Choosing moments to bound the energy of a seven-site cluster with nine bonds in the Hubbard model

The seven sites have one orbital each, and the nine bonds are 1–2–3–4–5–6, 1–6, 2–7, 3–5 and 3–6. The Hamiltonian is H = −t Σ hᵢⱼ + U Σ nᵢ↑nᵢ↓, where hᵢⱼ = Σσ (c†ᵢσ cⱼσ + h.c.) hops along a bond. Here t = −1 and U = 3, so energies are in units of |t|.

E₀ is the lowest energy of this finite lattice model with four electrons. Which of nine families of constraints raise a lower bound on it most cheaply?

Bounds are rounded outwards (lower ones down, upper ones up), and in the table of candidates, shares between 1.5% and 2% are rounded down. Unless stated otherwise, gaps and percentages come from the printed numbers.

The one-electron levels are −2.259, −1.352, −0.718, −0.430, 0.557, 1.318 and 2.884, so four free electrons close a shell below a gap of 0.634, at a total of −7.22. With the interaction, the best determinant found, which breaks spin symmetry with |n↑ − n↓| up to 0.56, gives E₀ ≤ −5.4723, and a Lanczos vector of spin 0 over 441 determinants gives E₀ ≤ −5.9472. Their difference, 0.4749, serves as the correlation energy.

A ground state makes the matrix ⟨A†B⟩ positive semidefinite for A, B in any list of operators, and has ⟨A†(Σnᵢ − 4)⟩ = 0, so the least ⟨H⟩ under these conditions is a lower bound. The first list has 1, cᵢσ, nᵢ, nᵢ↑nᵢ↓, cᵢ↑cᵢ↓, the spins Sᵢ and their adjoints. Averaging over spin rotations leaves 161 unknown moments, and the bound is −7.2224. No state has the optimal moments found. They make site 5 empty, single and double with probabilities p₀ = 0.000, p₁ = 1.000 and p₂ = 0.000, for which Cauchy–Schwarz limits √(⟨h₃₅⟩² + ⟨h₄₅⟩² + ⟨h₅₆⟩²) to √(8p₁)(√p₀ + √p₂) = 0.00, yet they have √(0.455² + 1.099² + 1.235²) = 1.71.

At site 2 the equations of motion are
  [c₂↑, H] = c₁↑ + c₃↑ + c₇↑ + 3n₂↓c₂↑,
  [n₂↓c₂↑, H] = 3n₂↓c₂↑ + (n₂↓c₁↑ − S⁻₂c₁↓ + c†₁↓c₂↑c₂↓) + (n₂↓c₃↑ − S⁻₂c₃↓ + c†₃↓c₂↑c₂↓) + (n₂↓c₇↑ − S⁻₂c₇↓ + c†₇↓c₂↑c₂↓).
They suggest some of these nine candidates, each taken together with adjoints, spin-rotated images and i ↔ j:
- Hubbard operators: nᵢ↓cᵢ↑ on the 7 sites
- bond hops: c†ᵢσ cⱼσ′ on the 9 bonds
- spin-dressed electrons: Sᶻᵢcⱼ↑ + S⁻ᵢcⱼ↓ on the 9 bonds
- pair-dressed holes: c†ⱼ↓cᵢ↑cᵢ↓ on the 9 bonds
- spin twists: Sᵢ×Sⱼ on the 9 bonds
- distant spin dressings: Sᶻᵢcₖ↑ + S⁻ᵢcₖ↓ on the 8 pairs i, k two bonds apart
- distant hops: c†ᵢσ cₖσ′ on the 8 pairs i, k two bonds apart
- three-site density matrices: ρ ⪰ 0 on the 13 connected triples
- stationarity conditions: ⟨[H, A†B]⟩ = 0, true of any eigenstate, for A and B of the form cᵢ↑ or nᵢ↓cᵢ↑

Each round tries every candidate left. The table gives the share of the remaining gap that it closes, and in brackets the moments that it adds. Of those that close at least 2% and a third of the round's largest share, the best per added moment is kept. A row ends when its family is kept. We stop after six rounds. Figures for sets whose bounds aren't printed use unrounded values.

candidate | round 1 | round 2 | round 3 | round 4 | round 5 | round 6
Hubbard operators | 64% (63)
bond hops | 58% (264) | 20% (246) | 10% (201) | 6% (160) | 4% (104) | 5% (104)
spin-dressed electrons | 0% (244) | 65% (295)
pair-dressed holes | 43% (218) | 18% (290) | 19% (439) | 16% (549) | 37% (398)
spin twists | 0% (36) | 0% (36) | 0% (36) | 0% (36) | 0% (19) | 0% (19)
distant spin dressings | 0% (205) | 27% (249) | 49% (406)
distant hops | 8% (225) | 0.2% (209) | 1.5% (168) | 1% (141) | <0.1% (130) | 0.1% (130)
three-site density matrices | 61% (935) | 50% (884) | 42% (733) | 39% (689)
stationarity conditions | 0% (84) | 9% (60) | 5% (60) | 3% (60) | 8% (32) | 7% (32)

round | added | moments | largest block | seconds for the kept set | E₀ ≥ | gap/correlation energy
1 | Hubbard operators | 224 | 14 | 0.06 | −6.4017 | 96%
2 | spin-dressed electrons | 519 | 32 | 0.1 | −6.1074 | 34%
3 | distant spin dressings | 925 | 48 | 0.9 | −6.0294 | 17%
4 | three-site density matrices | 1614 | 48 | 3.8 | −5.9973 | 11%
5 | pair-dressed holes | 2012 | 66 | 5.6 | −5.9789 | 6.7%
6 | stationarity conditions | 2044 | 66 | 5.9 | −5.9767 | 6.2%

The spin-dressed electrons work together with the Hubbard operators: they raise the bound by under 0.001 in round 1, but by 0.2943 in round 2. Once the Hubbard operators are in, the gain from bond hops falls from 0.738 to 0.090. Leaving one family out of the final set multiplies its gap by 2.5 (Hubbard operators), 4.4 (spin-dressed electrons), 2.0 (distant spin dressings), 2.2 (three-site density matrices), 1.57 (pair-dressed holes) and 1.07 (stationarity conditions).

Here are some uncertified moments of the optima found, beside the trial state's. Spin correlations are left out where the energy needn't fix them yet.

moment | round 1 | round 2 | round 6 | trial state
⟨n₁⟩ | 0.463 | 0.475 | 0.417 | 0.401
⟨n₂⟩ | 0.644 | 0.654 | 0.669 | 0.673
⟨n₃⟩ | 0.737 | 0.627 | 0.578 | 0.570
⟨n₄⟩ | 0.572 | 0.556 | 0.550 | 0.540
⟨n₅⟩ | 0.711 | 0.699 | 0.735 | 0.741
⟨n₆⟩ | 0.553 | 0.599 | 0.626 | 0.633
⟨n₇⟩ | 0.319 | 0.390 | 0.424 | 0.442
⟨n₁↑n₁↓⟩ | 0.011 | 0.014 | 0.014 | 0.014
⟨n₂↑n₂↓⟩ | 0.027 | 0.055 | 0.063 | 0.066
⟨n₃↑n₃↓⟩ | 0.025 | 0.033 | 0.033 | 0.034
⟨n₄↑n₄↓⟩ | 0.008 | 0.010 | 0.016 | 0.017
⟨n₅↑n₅↓⟩ | 0.007 | 0.030 | 0.049 | 0.056
⟨n₆↑n₆↓⟩ | 0.017 | 0.032 | 0.041 | 0.045
⟨n₇↑n₇↓⟩ | 0.003 | 0.005 | 0.007 | 0.008
⟨h₁₂⟩ | −0.895 | −0.857 | −0.799 | −0.779
⟨h₁₆⟩ | −0.777 | −0.816 | −0.777 | −0.769
⟨h₂₃⟩ | −0.931 | −0.953 | −1.010 | −1.036
⟨h₂₇⟩ | −0.850 | −0.913 | −0.943 | −0.953
⟨h₃₄⟩ | −0.716 | −0.536 | −0.416 | −0.369
⟨h₃₅⟩ | −0.368 | −0.291 | −0.245 | −0.244
⟨h₃₆⟩ | −0.544 | −0.623 | −0.632 | −0.645
⟨S₁·S₂⟩ | – | −0.086 | −0.070 | −0.063
⟨S₁·S₆⟩ | – | −0.061 | −0.061 | −0.058
⟨S₂·S₃⟩ | – | −0.139 | −0.153 | −0.160
⟨S₂·S₇⟩ | – | −0.070 | −0.080 | −0.089
⟨S₃·S₄⟩ | – | −0.015 | −0.009 | −0.004
⟨S₃·S₅⟩ | – | 0.032 | 0.024 | 0.026

With the multipliers checked in interval arithmetic, the families kept give −5.9767 ≤ E₀ ≤ −5.9472. For other values of U, here is the bracket with the first list and Hubbard operators, and the share of it that one more family closes.

U | −8 | −2 | 1 | 2 | 4 | 8 | 16
E₀ ≤ | −18.111 | −9.019 | −6.640 | −6.232 | −5.742 | −5.319 | −5.051
E₀ ≥ | −18.685 | −9.263 | −6.747 | −6.528 | −6.322 | −6.162 | −6.055
bond hops | 7% | 13% | 23% | 21% | 20% | 20% | 17%
spin-dressed electrons | 24% | 43% | 72% | 68% | 63% | 62% | 62%
pair-dressed holes | 25% | 23% | 32% | 22% | 16% | 10% | 5%
spin twists | 0% | 0% | 0% | 0% | 0% | 0% | 0%
distant spin dressings | 4% | 11% | 38% | 32% | 24% | 19% | 14%
distant hops | 0% | 0% | 0% | 0.1% | 1% | 1% | 1%
three-site density matrices | 54% | 46% | 57% | 53% | 49% | 48% | 46%
stationarity conditions | 5% | 6% | 8% | 8% | 9% | 10% | 9%